A local energy with a node for a quartic single well

(a) A particle on the line has H = −d²/dx² + V with V = 4x⁴ + 4x (ħ²/2m = 1). E₀ < E₁ < … are its levels. Bound the excited level E₁.
(b) As in (a), with V = 4x⁴ + 9x.

Bounds are rounded outwards (lower ones down, upper ones up). Gaps and percentages come from the rounded numbers as printed.

(a) Let ξ = P exp(−∫W dx) have one node. States that vanish at ξ's node form a subspace of codimension one, on which Barta's argument works on each side, so E₁ ≥ inf U with U = Hξ/ξ = V + W′ − W² + (2WP′ − P″)/P. W is chosen to cancel the pole, and primes mean d/dx.

Take P = x + 1/3 and W = 7x/3 + 7/9. Then
  2WP′ − P″ = 14x/3 + 14/9 = (14/3)(x + 1/3)
  V + W′ − W² = 4x⁴ − 49x²/9 + 10x/27 + 140/81
  U = 4x⁴ − 49x²/9 + 10x/27 + 518/81
  U − 21/5 = 4x⁴ − 49x²/9 + 10x/27 + 889/405 = 4(x² − 7/10)² + (7/45)(x + 25/21)² + 23/1575 ≥ 0
so E₁ ≥ 21/5 = 4.2.

Take P = x + 1/3 and W = −x²/2 + 13x/6 + 7/9. Then
  2WP′ − P″ = −x² + 13x/3 + 14/9 = (14/3 − x)(x + 1/3)
  V + W′ − W² = 15x⁴/4 + 13x³/6 − 47x²/12 − 10x/27 + 253/162
  U = 15x⁴/4 + 13x³/6 − 47x²/12 − 37x/27 + 1009/162
  U − 59/12 = (15/4)(x² + 13x/45 − 7/12)² + (529/6660)(x − 185/276)² + 527x²/7992 ≥ 0
so E₁ ≥ 59/12 > 4.91.

Upper bound. The eigenvalues of H on any two-dimensional subspace, its Ritz values, lie above E₀ and E₁ in turn. Take φ = e^(−3(x + 1/4)²/2) and the orthogonal χ = (x + 1/4)φ. Matrix elements are taken as (g, Hh) = ∫(g′h′ + Vgh). Averaging over the normalized φ², x is Gaussian with mean −1/4 and variance 1/6, so ⟨x⟩ = −1/4, ⟨x²⟩ = 11/48, ⟨x³⟩ = −9/64, ⟨x⁴⟩ = 115/768, ⟨x⁵⟩ = −403/3072 and ⟨x⁶⟩ = 5809/36864. Then
  (φ, Hφ) = ⟨4x⁴ + 9x² + 17x/2 + 9/16⟩ = 115/192 + 33/16 − 17/8 + 9/16 = 211/192
  (φ, Hχ) = ⟨4x⁵ + x⁴ + 9x³ + 43x²/4 − 5x/16 − 39/64⟩ = −403/768 + 115/768 − 81/64 + 473/192 + 5/64 − 39/64 = 7/24
  (χ, Hχ) = ⟨4x⁶ + 2x⁵ + 37x⁴/4 + 13x³ − 5x²/8 − 35x/16 + 169/256⟩ = 5809/9216 − 403/1536 + 4255/3072 − 117/64 − 55/384 + 35/64 + 169/256 = 1139/1152
  ‖χ‖² = ⟨x² + x/2 + 1/16⟩ = 11/48 − 1/8 + 1/16 = 1/6
The Ritz values solve (E − 211/192)(E − 1139/192) = 49/96, so E₀ ≤ 225/64 − √((29/12)² + 49/96) < 1.00 and E₁ ≤ 225/64 + √((29/12)² + 49/96) < 6.04.

So 4.91 ≤ E₁ ≤ 6.04, a gap of 23% of the spacing E₁ − E₀ (5.00). Numerically (uncertified) E₁ ≈ 5.888. On the same scale the lower bounds 4.20 and 4.91 miss it by 34% and 20%, and the upper by 3.0%.

(b) Take P = x + 1/2 and W = 3x + 3/2. Then
  2WP′ − P″ = 6x + 3 = 6(x + 1/2)
  V + W′ − W² = 4x⁴ − 9x² + 3/4
  U = 4x⁴ − 9x² + 27/4
  U − 5/3 = 4x⁴ − 9x² + 61/12 = 4(x² − 9/8)² + 1/48 ≥ 0
so E₁ ≥ 5/3 > 1.66.

Take P = x + 3/5 and W = −6x²/5 + 9x/5 + 189/125. Then
  2WP′ − P″ = −12x²/5 + 18x/5 + 378/125 = (126/25 − 12x/5)(x + 3/5)
  V + W′ − W² = 64x⁴/25 + 108x³/25 + 243x²/625 + 723x/625 − 7596/15625
  U = 64x⁴/25 + 108x³/25 + 243x²/625 − 777x/625 + 71154/15625
  U − 43/10 = (64/25)(x² + 27x/32 − 3/10)² + (1023/10000)(x + 8/31)² + 16123/968750 ≥ 0
so E₁ ≥ 43/10 = 4.3.

Upper bound. Take φ = e^(−7(x + 1/2)²/4) and the orthogonal χ = (x + 1/2)φ. Averaging over the normalized φ², x is Gaussian with mean −1/2 and variance 1/7, so ⟨x⟩ = −1/2, ⟨x²⟩ = 11/28, ⟨x³⟩ = −19/56, ⟨x⁴⟩ = 265/784, ⟨x⁵⟩ = −569/1568 and ⟨x⁶⟩ = 9283/21952. Then
  (φ, Hφ) = ⟨4x⁴ + 49x²/4 + 85x/4 + 49/16⟩ = 265/196 + 77/16 − 85/8 + 49/16 = −137/98
  (φ, Hχ) = ⟨4x⁵ + 2x⁴ + 49x³/4 + 219x²/8 + 163x/16 − 7/32⟩ = −569/392 + 265/392 − 133/32 + 2409/224 − 163/32 − 7/32 = 25/49
  (χ, Hχ) = ⟨4x⁶ + 4x⁵ + 53x⁴/4 + 67x³/2 + 163x²/8 + 11x/8 + 1/64⟩ = 9283/5488 − 569/392 + 14045/3136 − 1273/112 + 1793/224 − 11/16 + 1/64 = 235/343
  ‖χ‖² = ⟨x² + x + 1/4⟩ = 11/28 − 1/2 + 1/4 = 1/7
The Ritz values solve (E + 137/98)(E − 235/49) = 625/343, so E₀ ≤ 333/196 − √((607/196)² + 625/343) < −1.67 and E₁ ≤ 333/196 + √((607/196)² + 625/343) < 5.08.

So 4.30 ≤ E₁ ≤ 5.08, a gap of 12% of the spacing E₁ − E₀ (6.63). Numerically (uncertified) E₁ ≈ 4.860. On the same scale the lower bounds 1.66 and 4.30 miss it by 48% and 8.4%, and the upper by 3.3%.